Pairing of 18 active nucleons in orbits of a spherical Nilsson potential: quasi-spin bounds

Above a frozen core, the model keeps five levels (0i13/2, 1f7/2, 1f5/2, 2p3/2, 2p1/2) at ε = 0, 0.1, 3.4, 3.9, 5.3 MeV, with room for Ω = 7, 4, 3, 2, 1 time-reversed pairs. All 18 nucleons are paired (seniority 0). With p_j pairs in level j, and S₊ = Σ S_j₊ creating a pair in any state,
H = 0.2 p₂ + 6.8 p₃ + 7.8 p₄ + 10.6 p₅ − G S₊S₋, G = 1.5 MeV.
Bound the lowest energy E in this sector.

Bounds are rounded outwards (lower ones down, upper ones up), and the terms that go into them to the safe side. Gaps come from the printed numbers, unless stated otherwise.

The levels are quasi-spins 7/2, 2, 3/2, 1, 1/2, with S_j₊S_j₋ = p_j(Ω_j − p_j + 1). The Fermi sea p = (7, 2, 0, 0, 0) gives E ≤ 0.4 − 1.5·(7·1 + 2·3) = −19.1. The total quasi-spin is ≤ 17/2, so its Casimir gives S₊S₋ ≤ 9·9 = 81 and E ≥ 0.4 − 1.5·81 = −121.1. The state φ that attains 81 fills each level to 9/17, and has energy (9/17)·47.4 − 121.5 ≤ −96.4.

Cauchy–Schwarz. With weights w = 0.39, 0.23, 0.16, 0.13, 0.09 of sum 1, S₊S₋ ≤ Σ S_j₊S_j₋/w_j, so H ≥ Σ f_j(p_j) with convex f_j:
f₁ = −(1.5/0.39) p(8 − p), increments −26.9, −19.2, −11.5, −3.8, 3.8, 11.5, 19.2
f₂ = 0.2 p − (1.5/0.23) p(5 − p), increments −25.9, −12.8, 0.2, 13.2
f₃ = 6.8 p − (1.5/0.16) p(4 − p), increments −21.3, −2.6, 16.2
f₄ = 7.8 p − (1.5/0.13) p(3 − p), increments −15.3, 7.8
f₅ = 10.6 p − (1.5/0.09) p(2 − p), increments −6.1
The 9 smallest increments end at −3.8 (next: −2.6) and give p = (4, 2, 1, 1, 1), so E ≥ −61.54 − 38.74 − 21.33 − 15.28 − 6.07 ≥ −143.0.

Schur complement. The state φ draws 9 of 17 places without replacement, so its energy variance is (9·8/16)·[372.92/17 − (47.4/17)²] ≤ 63.73. Orthogonal to φ the quasi-spin is ≤ 15/2, so S₊S₋ ≤ 8·8 and H ≥ 0.4 − 1.5·64 = −95.6. With φ's energy rounded down, the lower root of (−96.41 − E)(−95.6 − E) = 63.73 gives E ≥ −104.0.

Barta. No off-diagonal element of H is positive, so E is at least the least local energy Hψ/ψ of any ψ > 0. With the amplitude Π x_j^p_j on each placement of the 9 pairs, Hψ/ψ = Σ 2ε_j p_j − G[9 + (Σ p_j/x_j)(Σ (Ω_j − p_j) x_j)]. For x = 1, 0.99, 0.76, 0.74, 0.68, the five lowest of the 114 fillings p and the highest are
(5, 4, 0, 0, 0): 0.8 − 1.5·(9 + 9.041·6.44) ≥ −100.04
(6, 3, 0, 0, 0): 0.6 − 1.5·(9 + 9.0304·6.43) ≥ −100.00
(7, 2, 0, 0, 0): 0.4 − 1.5·(9 + 9.0203·6.42) ≥ −99.97
(0, 3, 3, 2, 1): 47.2 − 1.5·(9 + 11.151·7.99) ≥ −99.95
(1, 2, 3, 2, 1): 47 − 1.5·(9 + 11.1409·7.98) ≥ −99.86
(6, 0, 0, 2, 1): 26.2 − 1.5·(9 + 10.1733·7.24) ≥ −97.79
So E ≥ −100.04.

Two-level pieces. Write H as a sum of four pieces, each with one step of the spectrum and a share of G, so that E is at least the sum of their minima. With q pairs above level k, a piece is tridiagonal in q, for two quasi-spins that Perron–Frobenius makes maximal.
k | piece | quasi-spins | q | lowest ≥
1 | 0.2 q − 0.03 S₊S₋ | 7/2, 5 | 2 to 9 | −1.457
2 | 6.6 q − 1.14 S₊S₋ | 11/2, 3 | 0 to 6 | −73.695
3 | 1 q − 0.135 S₊S₋ | 7, 3/2 | 0 to 3 | −9.630
4 | 2.8 q − 0.195 S₊S₋ | 8, 1/2 | 0 to 1 | −14.844
Piece 2 has diagonal (−30.78, −36.72, −38.1, −34.92, −27.18, −14.88, 1.98) and off-diagonal −1.14·(√162, √320, √420, √432, √350, √192). Shifted by 73.695, its pivots are 42.9, 32.1, 22.6, 14.7, 8.20, 3.33, 0.68 > 0.
Piece 3 has diagonal (−7.29, −6.965, −6.1, −4.695) and off-diagonal −0.135·(√162, √224, √168). Shifted by 9.630, its pivots are 2.34, 1.40, 0.621, 0.0029 > 0.
Piece 4 has diagonal (−14.04, −11.435) and off-diagonal −0.195·(√72). Shifted by 14.844, its pivots are 0.804, 0.0038 > 0.
Summing all four, E ≥ −99.63.

The projected BCS state (S₁₊ + 0.99 S₂₊ + 0.76 S₃₊ + 0.73 S₄₊ + 0.66 S₅₊)⁹|0⟩/9! has a squared norm of about 3945, the t⁹ coefficient of (1 + t)⁷ (1 + 0.9801 t)⁴ (1 + 0.5776 t)³ (1 + 0.5329 t)² (1 + 0.4356 t). It has ⟨p⟩ ≈ 4.12, 2.33, 1.33, 0.845, 0.371 and, from unrounded values, Σ 2ε_j⟨p_j⟩ ≤ 20.0479 and ⟨S₊S₋⟩ ≥ 79.30434, so E ≤ 20.0479 − 1.5·79.30434 ≤ −98.908. Barta's least and greatest local energies Hψ/ψ for a converged ψ > 0 (114 components, 30 ms) give −98.911 ≤ E ≤ −98.910, with ⟨p⟩ ≈ 4.11, 2.33, 1.34, 0.849, 0.370. That upper bound is a gain of 79.81 MeV on the sea, of which this projected state misses 0.0025%.

The column G = 1.5 gives the gap from each lower bound above to −98.910, as a share of that gain. The other two use their own gains, and retuned, unrounded bounds.
method | G = 0.375 | G = 1.5 | G = 6 | time
Casimir | 148% | 28% | 6.3% | <1 ms
Cauchy–Schwarz | 62% | 55% | 47% | 0.1 s
Schur | 115% | 6.4% | 0.049% | <1 ms
Barta | 19% | 1.4% | 0.071% | 30 ms
two-level pieces | 8.5% | 0.90% | 0.049% | 80 ms